Second-order bounds on the C4–O14 π bond order in dibenzo-p-dioxin

Dibenzo-p-dioxin, C₁₂H₈O₂, has the SMILES c1ccc2c(c1)Oc1ccccc1O2, whose order numbers its heavy atoms. It is held planar, with these (y, z) in Å and their images under y → −y and z → −z: C1 (0.70, 3.59), C3 (−1.40, 2.38), C4 (−0.70, 1.17), O7 (1.43, 0). Hydrogens lie on the outer bisectors, with C–H = 1.09 Å. Ĥ is the Coulomb Hamiltonian of 16 π electrons (80 more are frozen) in 11 orbitals: π₁² π₂² π₃² π₄² π₅² π₆² π₇² π₈² of Hartree–Fock (RHF) in 6-31G, and the lowest 3 of the 6 virtual π combinations closest to the STO-3G space. Its rounded integrals define a finite-basis problem, not the continuum one. Energies are in Eh, with totals counted from E(RHF) = −608.546 Eh. The Fock levels are π₁ −0.667 (26% each on O14 and O7), π₂ −0.600 (41% each on O14 and O7), π₃ −0.525, π₄ −0.471, π₅ −0.357, π₆ −0.356, π₇ −0.329, π₈ −0.294 (14% each on O14 and O7), π₉ 0.194, π₁₀ 0.213 and π₁₁ 0.220. Percentages are uncertified weights of orbitals on atoms and, below, of vectors in excitations i → a of the RHF determinant (only the largest are listed).

ψ is the lowest of 2335 ¹Ag states (in D₂h), and A is the C4–O14 π bond order, ½(u†v + v†u) summed over spin, for their atomic p_x orbitals u and v, averaged over its D₂h images. Operators are projected on these states. Atomic orbitals are the valence STO-3G functions, projected on all valence π orbitals, inactive ones included, and Löwdin-orthogonalized. Enclose ⟨A⟩ in ψ with a width quadratic in the error of the trial states φ: Ritz vectors in the Hartree–Fock determinant's Krylov spaces. A sharp floor under the second level may be used. Bounds are rounded outwards. Widths are taken from the printed bounds; other table entries, intermediate steps and diagnostics use unrounded values.

As exceptions, shares of the width and ratios quoted in the text come from the printed numbers. The bound s on the sine of φ's angle to ψ is rounded up.

The one-electron matrix of A has the rounded eigenvalues −0.177, −0.029, 0 (×7), 0.131, 0.177. Filling the unrounded ones from either end with 8 pairs gives A₋ = −0.42 ≤ A ≤ A₊ = 0.62. The second ¹Ag level (48% π₈ → π₁₁), rounded down, is β = 0.256. A verified Cholesky factorization of Ĥ − β plus a rank-one term proves that only ψ lies below it (this step needs the whole matrix, and is not timed below). Let E and a be the means in φ, r = (Ĥ − E)φ, σ = ‖r‖ and f = (A − a)φ. By Temple and Eckart, the sine of φ's angle to ψ is at most s = σ/√(σ² + (β − E)²).

For x ⊥ φ, subtracting [Ĥ, |x⟩⟨φ| − |φ⟩⟨x|] from A leaves ⟨A⟩ unchanged since ψ is an eigenstate (the hypervirial theorem). In φ, the mean becomes a′ = a − 2⟨r, x⟩ and the spread ρ = ‖f − Kx‖, where K is Ĥ − E projected off φ. Splitting ψ along and across φ then puts ⟨A⟩ between a′ ∓ 2sρ + s²(A∓ − a′ ∓ 2σ‖x‖), and solving Kx ≈ f removes the term linear in s.

Krylov 6 has E = −0.0491 and σ = 0.004201, so s = 0.004201/√(0.004201² + 0.3051²) ≈ 0.0138. It has a = 0.252957, ‖f‖ = 0.1044 and ⟨r, f⟩ = 8.83×10⁻⁶. On f, K has mean 0.47588 and root mean square 0.51614, so the best multiple is x = (0.47588/0.51614²) f = 1.79 f, with ρ = 0.1044×√(1 − (0.47588/0.51614)²) ≈ 0.0404. With x minimizing ρ among m vectors f, Kf, …:
m | ms | ρ | ‖x‖ | a′ | 2sρ | lower | upper
0 | – | 0.104 | 0 | 0.252957 | 0.00287 | 0.2499 | 0.2560
1 | 13 | 0.0404 | 0.186 | 0.252926 | 0.00111 | 0.2516 | 0.2542
2 | 32 | 0.0224 | 0.226 | 0.252918 | 0.000617 | 0.2521 | 0.2537
4 | 55 | 0.00788 | 0.252 | 0.252941 | 0.000217 | 0.25259 | 0.25323
8 | 84 | 0.00121 | 0.258 | 0.252959 | 3.34×10⁻⁵ | 0.25279 | 0.25307
16 | 120 | 6.69×10⁻⁶ | 0.259 | 0.252964 | 1.84×10⁻⁷ | 0.25283 | 0.25304

At m = 16 the bounds are 0.252964 − 1.84×10⁻⁷ − 0.000190×(0.673 + 0.0022) and 0.252964 + 1.84×10⁻⁷ + 0.000190×(0.367 + 0.0022). The two terms in ρ are then 0.18% of the width, against 94% at m = 0. The last x is 70% π₈ → π₁₁, 14% π₄ → π₁₁ and 6.6% π₁ → π₁₁, and its largest contributions to a′ − a are −0.00016 (π₄ → π₁₁), 9.8×10⁻⁵ (π₈ → π₁₁) and 4.1×10⁻⁵ (π₁ → π₁₁).

Diagonalization gives 0.252965, from which these errors are counted. Each row uses the first m within 15% of its best width, and the last column divides its width by 0.000620, the distance from RHF's 0.252345 to the uncertified true 0.252965 (A₋ or A₊ marks a bound no better than that):
φ | dimension | σ | s | error of a | of the last a′ | width at m = 0 | m used | lower | upper | relative width
RHF | 1 | 0.204 | 0.623 | −0.00062 | −0.00069 | 0.67 | 2 | −0.09 | 0.47 | 900
Krylov 2 | 2 | 0.0749 | 0.243 | −0.00076 | −6.5×10⁻⁵ | 0.17 | 4 | 0.207 | 0.281 | 120
Krylov 4 | 4 | 0.0165 | 0.0541 | −3.0×10⁻⁵ | −5.2×10⁻⁶ | 0.027 | 8 | 0.2508 | 0.2542 | 5.5
Krylov 6 | 6 | 0.00420 | 0.0138 | −7.6×10⁻⁶ | −4.4×10⁻⁷ | 0.0061 | 16 | 0.25283 | 0.25304 | 0.34
Krylov 8 | 8 | 0.00146 | 0.00478 | −2.8×10⁻⁵ | <10⁻⁸ | 0.0021 | 16 | 0.252949 | 0.252974 | 0.040

From Krylov 2 to Krylov 8, s falls 51-fold, the plain width 81-fold and the corrected one 3000-fold. The RHF value, 0.25234497, is first excluded by Krylov 6, and Krylov 8 proves that correlation in this space raises ⟨A⟩ by 0.000604 to 0.000630. Of the uncertified shift, 0.00062, changes of occupation (chiefly π₆ −0.039, π₇ −0.037, π₉ +0.032, π₁₀ +0.046 and π₁₁ +0.045) supply 0.00155. The other −0.00093 is off-diagonal, A_pq times the density matrix, with its largest terms from π₄–π₁₁ (2×0.0350×(−0.00561) ≈ −0.00039), π₄–π₈ (2×0.0616×(−0.00308) ≈ −0.00038) and π₂–π₇ (2×0.0231×(−0.00645) ≈ −0.00030).